Two-sided bounds for a Dirac particle in the Yukawa potential

In the continuum in three dimensions (ħ = c = 1, unit mass), the radial Dirac equations are G′ + κG/r = (1 + E − V)F and F′ − κF/r = (1 − E + V)G, with V = −0.8e^(−0.005r)/r. The less singular solution is taken at r = 0. Bound the lowest level above −1 for κ = −3 (3d5/2), κ = 2 (3d3/2) and κ = −4 (4f7/2). Errors are relative to the binding energy 1 − E.

Bounds are rounded outwards (lower ones down, upper ones up). Errors come from the printed numbers.

Eliminating F shows that Q = ∫[(G′ + κG/r)²/(1 + E − V) + (1 − E + V)G²] dr vanishes on an eigenfunction. Its denominator is positive for E > −1, as V ≤ 0. Completing the square with any guess y(r) for −F/G gives Q ≥ ∫(1 + y²)(L − E)G² dr, where L = V + (1 − y² + y′ − 2κy/r)/(1 + y²). So E ≥ inf L. Since Q falls as E rises, any G with Q < 0 at a trial energy under 1 puts a level below it (Talman's minimax). Averages are taken in G². From a simple start, and with coefficients from convex optimization, each step adds the term that does best and can be rounded and proved in interval arithmetic, with near ties going to the shorter formula. A few of the others, picked by rank, are compared with it, using unrounded and uncertified optima. The tables give L at a few radii, the lower bound's error, and the time to round and prove it. Errors are measured from the middle of a validated node count's interval.

Take κ = −3 (3d5/2). As V ≥ −0.8/r, E ≥ √(1 − (0.8/3)²) ≥ 0.9637 (12%).
1. With y = 0.136, L = V + (0.981504 + 0.816/r)/1.018496 ≥ 0.9636, tightest at r = ∞.
2. Adding 1/(50 + r) removes 97% of the error. That gain would be 99% as large with e^(−0.02r) and 68% with r/√(0.25 + r²). With y = 0.1283 + 0.44/(50 + r), y′ + 6y/r = 0.7698/r + 2.2(60 + r)/(r(50 + r)²) and L ≥ 0.96756, tightest at r ≈ 10.
3. Adding r e^(−0.02r) removes 98% of the error. That gain would be 98% as large with r/(2500 + r²) and 33% with e^(−0.2r). With y = 0.12819 + 0.3802/(50 + r) + 0.0001316r e^(−0.02r), y′ + 6y/r = 0.76914/r + 1.901(60 + r)/(r(50 + r)²) + 0.000002632(350 − r)e^(−0.02r) and L ≥ 0.9676626, tightest at r ≈ 13.
A node count gives 0.967664553 < E < 0.967664554.
step | L(4) | L(7.8) | L(12) | L(18) | L(30) | error | time
1 | 0.9679 | 0.9678 | 0.9677 | 0.9676 | 0.9674 | 13% | 10 ms
2 | 0.96819 | 0.96761 | 0.96758 | 0.96773 | 0.96809 | 0.32% | 80 ms
3 | 0.9676634 | 0.9676635 | 0.9676627 | 0.9676654 | 0.9677007 | 0.0060% | 0.2 s
G = r³ e^(−0.28r) has ⟨V⟩ ≈ −0.07078875 and ⟨0.28²/(1.967682 − V)⟩ ≈ 0.03847016, whose sum is below −0.032318, so E ≤ 0.967682 (0.054%). G = r^2.89 e^(−0.266r) has ⟨V⟩ ≈ −0.06975761829 and ⟨(0.11/r + 0.266)²/(1.9676646 − V)⟩ ≈ 0.03742218038, whose sum is below −0.0323354, so E ≤ 0.9676646 (0.00014%). The Schrödinger equation gives about 0.968316, rest mass included, which these bounds exclude even without the node count.

Take κ = 2 (3d3/2).
1. With y = −0.21, L = V + (0.9559 + 0.84/r)/1.0441 ≥ 0.9155, tightest at r = ∞.
2. Adding 1/(0.5 + r) removes 99% of the error. That gain would be 95% as large with r/√(25 + r²). With y = 0.1322 − 2.45/(0.5 + r), y′ − 4y/r = −0.5288/r + 9.8(2 + 5r)/(r(1 + 2r)²) and L ≥ 0.96563, tightest at r ≈ 8.6 and ∞.
3. Adding r e^(−0.05r) removes 85% of the error. That gain would be 98% as large with r/(400 + r²). With y = 0.124 − 2.457/(0.5 + r) + 0.00148r e^(−0.05r), y′ − 4y/r = −0.496/r + 9.828(2 + 5r)/(r(1 + 2r)²) − 0.000074(60 + r)e^(−0.05r) and L ≥ 0.966157, tightest at r ≈ 7.0 and 17.
A node count gives 0.96624898 < E < 0.96624899.
step | L(4) | L(7.2) | L(11) | L(17) | L(30) | error | time
1 | 0.9206 | 0.9201 | 0.9198 | 0.9196 | 0.9194 | 150% | 20 ms
2 | 0.96922 | 0.96576 | 0.96579 | 0.96649 | 0.96741 | 1.8% | 0.1 s
3 | 0.967009 | 0.966160 | 0.966204 | 0.966158 | 0.966748 | 0.27% | 0.2 s
G = r³ e^(−0.29r) has ⟨V⟩ ≈ −0.07345130 and ⟨(5/r − 0.29)²/(1.966331 − V)⟩ ≈ 0.03978200, whose sum is below −0.033669, so E ≤ 0.966331 (0.24%). G = r^2.71 e^(−0.265r) has ⟨V⟩ ≈ −0.074347143 and ⟨(4.71/r − 0.265)²/(1.9662517 − V)⟩ ≈ 0.040598742, whose sum is below −0.0337483, so E ≤ 0.9662517 (0.0080%).

Take κ = −4 (4f7/2). As V ≥ −0.8/r, E ≥ √(1 − (0.8/4)²) ≥ 0.9797 (24%).
1. With y = 0.1011, L = V + (0.98977879 + 0.8088/r)/1.01022121 ≥ 0.9797, tightest at r = ∞.
2. Adding r/(100 + r) removes 99% of the error. That gain would be 99.6% as large with e^(−0.01r). With y = 0.1024 − 0.0113r/(100 + r), y′ + 8y/r = 0.8192/r − 0.0452(225 + 2r)/(100 + r)² and L ≥ 0.983527, tightest at r ≈ 19.
3. Adding e^(−0.02r) removes 99.6% of the error. That gain would be about as large with r e^(−0.01r). With y = 0.10831 − 0.01734r/(100 + r) − 0.0072674e^(−0.02r), y′ + 8y/r = 0.86648/r − 0.06936(225 + 2r)/(100 + r)² + 0.000145348(r − 400)e^(−0.02r)/r and L ≥ 0.9835829, tightest at r ≈ 14 and 27.
A node count gives 0.983583110 < E < 0.983583112.
step | L(9) | L(15) | L(21) | L(30) | L(40) | error | time
1 | 0.9837 | 0.9837 | 0.9836 | 0.9835 | 0.9834 | 24% | 10 ms
2 | 0.983821 | 0.983554 | 0.983531 | 0.983610 | 0.983731 | 0.34% | 90 ms
3 | 0.98358378 | 0.98358292 | 0.98358297 | 0.98358297 | 0.98358457 | 0.0013% | 0.2 s
G = r⁴ e^(−0.2r) has ⟨V⟩ ≈ −0.036215938 and ⟨0.2²/(1.9835891 − V)⟩ ≈ 0.019804978, whose sum is below −0.0164109, so E ≤ 0.9835891 (0.036%). G = r^3.87 e^(−0.196r) has ⟨V⟩ ≈ −0.0367308290 and ⟨(0.13/r + 0.196)²/(1.9835835 − V)⟩ ≈ 0.0203142702, whose sum is below −0.0164165, so E ≤ 0.9835835 (0.0024%).

Without the node counts, the best bounds above put E(2) − E(−3) between −0.001508 and −0.001410, which fixes the sign of this spin–orbit splitting, and E(−4) − E(2) between 0.017331 and 0.017427.